Magnetization steps of spins 1 on a ring of 7

All 7 sites have spin s = 1. H = Σ J Sᵢ·Sⱼ over 7 bonds:
J = 1 on 1–2, 1–7, 2–3, 3–4, 4–5, 5–6, 6–7
Bound the lowest energy E(S) of each total spin. With M the total Sᶻ, which M are provably the ground state's in H − hM?

Bounds on E(S) are rounded outwards (lower ones down, upper ones up), and the largest ε is rounded up. Gaps, steps and percentages come from the printed numbers.

The polarized state has E(7) = 7×1 = 7. A magnon Σ uᵢS⁻ᵢ lowers this by ε if εuᵢ = Σⱼ J sⱼ(uᵢ − uⱼ). Here Σⱼ J sⱼ is 2 on every site, which leads to ε(ε³ − 7ε² + 14ε − 7)² = 0. The largest ε is the top root of ε³ − 7ε² + 14ε − 7, just under 3.802 (2-fold). With each spin split into 2s spins 1/2, magnons are bosons whose hard cores and SᶻSᶻ repulsion (J > 0) only raise the energy, so E(7 − k) ≥ 7 − 3.802k, and ε is the saturation field.

For S = 5, split H − 4M into solvable pieces, whose minima add up to a lower bound. S(A) sums the spins on the sites A, and a ⊗ b → c gives the sizes of two spins and of their sum. M′ is a piece's own M:
  S₁·S₂ − 2M′ is least at 1 ⊗ 1 → 1: −1 − 2×1 = −3; likewise S₁·S₇, S₂·S₃, S₃·S₄, S₄·S₅, S₅·S₆ and S₆·S₇
The pieces' fields total 2×2 = 4 on every site. The sum is −7×3 = −21, so at M = S, E(S) ≥ −21 + 4S.

A moment bound minimizes ⟨H⟩ requiring only ⟨O†O⟩ ≥ 0 for spin polynomials O of a given degree (at degree 3, scalars and vectors on connected sites), and that S² acts as S(S+1) in the moments used. From degree 2 it also uses two facts about a sector's lowest state: ⟨[H, Sᵢ·Sⱼ×Sₖ]⟩ = 0, and ⟨[O, [H, O]]⟩ ≥ 0 for O = Σ c Sᵢ·Sⱼ. At S = 5 the sizes are 3 (<0.1 s), 27 (<0.1 s) and 63 (<0.1 s) moments. Certified bounds on E(S), with the pieces retuned for each S:
S | multiplets | magnons ≥ | pieces ≥ | degree 1 ≥ | degree 2 ≥ | degree 3 ≥ | trial ≤
6 | 6 | 3.198 | 3.000 | −1.208 | 2.874 | 3.105 | 3.199
5 | 21 | −0.604 | −1.000 | −4.467 | −0.689 | −0.514 | −0.246
4 | 49 | −4.406 | −5.000 | −7.183 | −3.683 | −3.507 | −3.145
3 | 84 | −8.208 | −8.000 | −9.355 | −6.091 | −5.931 | −5.528
2 | 105 | −12.010 | −10.000 | −10.985 | −7.909 | −7.777 | −7.391
1 | 91 | −15.812 | −10.500 | −12.071 | −9.096 | −8.996 | −8.715
0 | 36 | −19.614 | −10.500 | −12.614 | −9.642 | −9.588 | −9.572

Relative to the spectrum's width, about 7 + 9.572 = 16.572, the worst gaps to the trial energies are 61% for magnons (at S = 0), 16% for pieces (at S = 2), 27% for degree 1 (at S = 6), 3.4% for degree 2 (at S = 3) and 2.4% for degree 3 (at S = 3).

M = S is lowest wherever its trial energy − hS is below the lower bound − hS′ of every other spin S′. That proves these steps below saturation:
  M = 0 between h = 0 and −8.996 + 9.572 = 0.576
  M = 1 between h = −8.715 + 9.588 = 0.873 and −7.777 + 8.715 = 0.938
  M = 5 between h = −0.246 + 3.507 = 3.261 and 3.198 + 0.246 = 3.444
  M = 6 between h = 3.199 + 0.514 = 3.713 and 7 − 3.199 = 3.801
The widest of these, at M = 0, spans 15% of the saturation field. The table leaves M = 2, 3 and 4 undecided.